Onsager's bound for 66 line charges in a round harmonic trap

66 classical line charges (or point vortices) move in a plane: 3 of kind A (charge q = 1, stiffness s = 1), 3 of kind B (charge q = 1, stiffness s = 2), 20 of kind C (charge q = 2, stiffness s = 4) and 40 of kind D (charge q = 1, stiffness s = 8). A pair at distance r has the energy −qq′ ln r, and the trap gives each particle qsρ²/2, where ρ is its distance from the centre. Enclose the lowest energy E₀.

Bounds are rounded outwards (lower ones down, upper ones up). Percentage gaps come from the printed bounds.

Onsager's idea is to smear each charge over a disc of radius a. By Newton's theorem that can only lower the repulsions, and it adds the self-energy q²(1/8 − ½ ln a). The result is a charged fluid, whose energy is convex in its density, so it can't lie below the fluid's equilibrium.

The fluid. A layer that encloses the charge y balances at ρ² = y/s, and adds (y/2)(1 − ln(y/s)) per unit charge, whose integral is y²(3/8 − ¼ ln(y/s)). Stiffer kinds lie inside, with empty gaps between them.
kind | y | ρ | energy
D | 0 to 40 | 0 to 2.236 | −43.775
C | 40 to 80 | 3.162 to 4.472 | −2072.138
B | 80 to 83 | 6.325 to 6.442 | −330.993
A | 83 to 86 | 9.11 to 9.274 | −435.615
The total is −2882.521.

Smearing also raises a particle's trap energy by (1/4)qsa². The two costs are least at a² = q/s, when the disc has the fluid's density, and then total q²(3/8 − ½ ln a). The table uses the unrounded a.
kind | a | cost each | cost in all
A | 1 | 0.375 | 1.125
B | 0.7071 | 0.54829 | 1.645
C | 0.7071 | 2.19315 | 43.863
D | 0.3536 | 0.89486 | 35.794
Subtracting 82.427 gives E₀ ≥ −2964.95.

The best of 300 numerical descents gives −2964.95 ≤ E₀ ≤ −2959.62. Its particles lie at these ρ:
kind | fluid | crystal | 2a | median distance to the nearest particle of any kind
A | 9.11–9.27 | 3 at 9.13 | 2.00 | 5.29
B | 6.32–6.44 | 3 at 6.38 | 1.41 | 2.62
C | 3.16–4.47 | 20 at 3.79–3.86 | 1.41 | 1.19
D | 0.00–2.24 | 1 at 0.003, 7 at 0.71, 13 at 1.29–1.36, 19 at 1.92–1.95 | 0.71 | 0.63

Overlapping discs account for 2.8% of the gap (uncertified, from unrounded values): 20 CC pairs within 1.41, the closest at 1.19 (2.3%) and 72 DD pairs within 0.71, the closest at 0.61 (0.5%). The rest is the smeared crystal's energy above the fluid's. Relative to Σq² = 126, the gap is 4.2%. Other shapes, each at its best size, do no better:
smearing | lower bound | gap
hollow rings | −2971.1 | 9.1%
Gaussian clouds | −2967.39 | 6.2%
discs of one radius, 0.508 | −2972.5 | 10%